Temple and Schur bounds for Ni₆ as a doubly bridged pair of triangles

All 6 sites are Ni²⁺ (s = 1). H = Σ J Sᵢ·Sⱼ over 8 bonds (model values, cm⁻¹):
J = 10 on 1–2, 1–3, 2–3, 4–5, 4–6, 5–6
J = −8 on 2–5, 3–4
Bound E(S), the lowest energy of total spin S, and find the ground state's spin.

Bounds are rounded outwards (lower ones down, upper ones up), and the squared elements w and the terms of Schur's sum are rounded up. Errors and differences come from the printed numbers.

With S(…) summing spins, H is H₀ = 10 S₁·S₃ + 10 S(1,3)·S₂ + 10 S₄·S₆ + 10 S(4,6)·S₅ plus V = −8 S₂·S₅ − 8 S₃·S₄. If S(1,3), S(1,2,3), S(4,6) and S(4,5,6) have spins a, b, c and d, H₀ has Kambe's levels ε = 5 b(b+1) + 5 d(d+1) − 60. Piece by piece,
  −8 S₂·S₅ ≥ −8×1×1 = −8
  −8 S₃·S₄ ≥ −8×1×1 = −8
So V ≥ −8 − 8 = −16.

By Weyl, a sector's nth level is at least its nth ε − 16; ρ is this bound for n = 2. Its first Kambe state has ⟨H⟩ = η ≥ E, where each bond of V adds J × projection factors × the dot product of the groups it joins. V's squared elements w to other states follow from 6j symbols, and only nonzero ones are listed. Temple gives E ≥ η − Σw/(ρ − η) if η < ρ. The Schur complement gives E ≥ L if L < ρ and Σ w/(ε − 16 − L) ≤ η − L.

S = 0, 15 multiplets: (a, b, c, d) = (1, 0, 1, 0) at ε = −60, (0, 1, 0, 1) at −40, (0, 1, 1, 1) at −40, (0, 1, 2, 1) at −40, …
  η = −60 + 0 + 0 = −60, and ρ = −56.
  To (0, 1, 0, 1) at −40: w = 8²×4/27 < 9.482
  To (0, 1, 1, 1) at −40: w = 8²×1/9 < 7.112
  To (0, 1, 2, 1) at −40: w = 8²×5/27 < 11.86
  To (1, 1, 0, 1) at −40: w = 8²×1/9 < 7.112
  To (1, 1, 1, 1) at −40: w = (−4×8 − 8)²×1/12 < 133.4
  To (1, 1, 2, 1) at −40: w = 8²×5/36 < 8.889
  To (2, 1, 0, 1) at −40: w = 8²×5/27 < 11.86
  To (2, 1, 1, 1) at −40: w = 8²×5/36 < 8.889
  To (2, 1, 2, 1) at −40: w = 8²×25/108 < 14.82
  Temple: E ≥ −60 − 213.424/4 ≥ −113.36, worse than Weyl's −76.
  Schur: L = −72.75 works, as 9.482/16.75 + 7.112/16.75 + 11.86/16.75 + 7.112/16.75 + 133.4/16.75 + 8.889/16.75 + 11.86/16.75 + 8.889/16.75 + 14.82/16.75 ≤ 0.567 + 0.425 + 0.709 + 0.425 + 7.965 + 0.531 + 0.709 + 0.531 + 0.885 = 12.747 ≤ 12.75.

S = 1, 36 multiplets: (a, b, c, d) = (1, 0, 0, 1) at ε = −50, (1, 0, 1, 1) at −50, (1, 0, 2, 1) at −50, (0, 1, 1, 0) at −50, …
  η = −50 + 0 + 0 = −50. The lowest ε is degenerate, so Weyl's E ≥ −66 stands.

S = 2, 40 multiplets: (a, b, c, d) = (0, 1, 0, 1) at ε = −40, (0, 1, 1, 1) at −40, (0, 1, 2, 1) at −40, (1, 1, 0, 1) at −40, …
  η = −40 − 8 + 0 = −48. The lowest ε is degenerate, so Weyl's E ≥ −56 stands.

Diagonalization certifies −67.3673 ≤ E(0) ≤ −67.3672. Errors from that upper end, relative to η − E ≈ −60 + 67.3672 = 7.3672, with Schur and Ritz keeping the lowest Kambe states exactly:
  Weyl: ≥ −76 (117%)
  Temple: ≥ −113.36 (624%)
  1 state: ≥ −72.75 (73%), ≤ −60 (100%)
  10 states: ≥ −67.48 (1.5%), ≤ −67.17 (2.7%)
  14 states: ≥ −67.3679 (<0.01%), ≤ −67.3655 (0.023%)
Second-order perturbation theory, −60 − 9.482/20 − 7.112/20 − 11.86/20 − 7.112/20 − 133.4/20 − 8.889/20 − 11.86/20 − 8.889/20 − 14.82/20 ≈ −70.67, is too low by 45% of η − E.

For other spins Weyl gives E(3) ≥ −36 from (0, 1, 1, 2), E(4) ≥ −16 from (1, 2, 1, 2), E(5) ≥ 14 from (1, 2, 2, 3), and no less for the rest. So S = 0 is lowest, by between −66 + 67.3672 = 1.3672 and −50 + 67.3673 = 17.3673 cm⁻¹.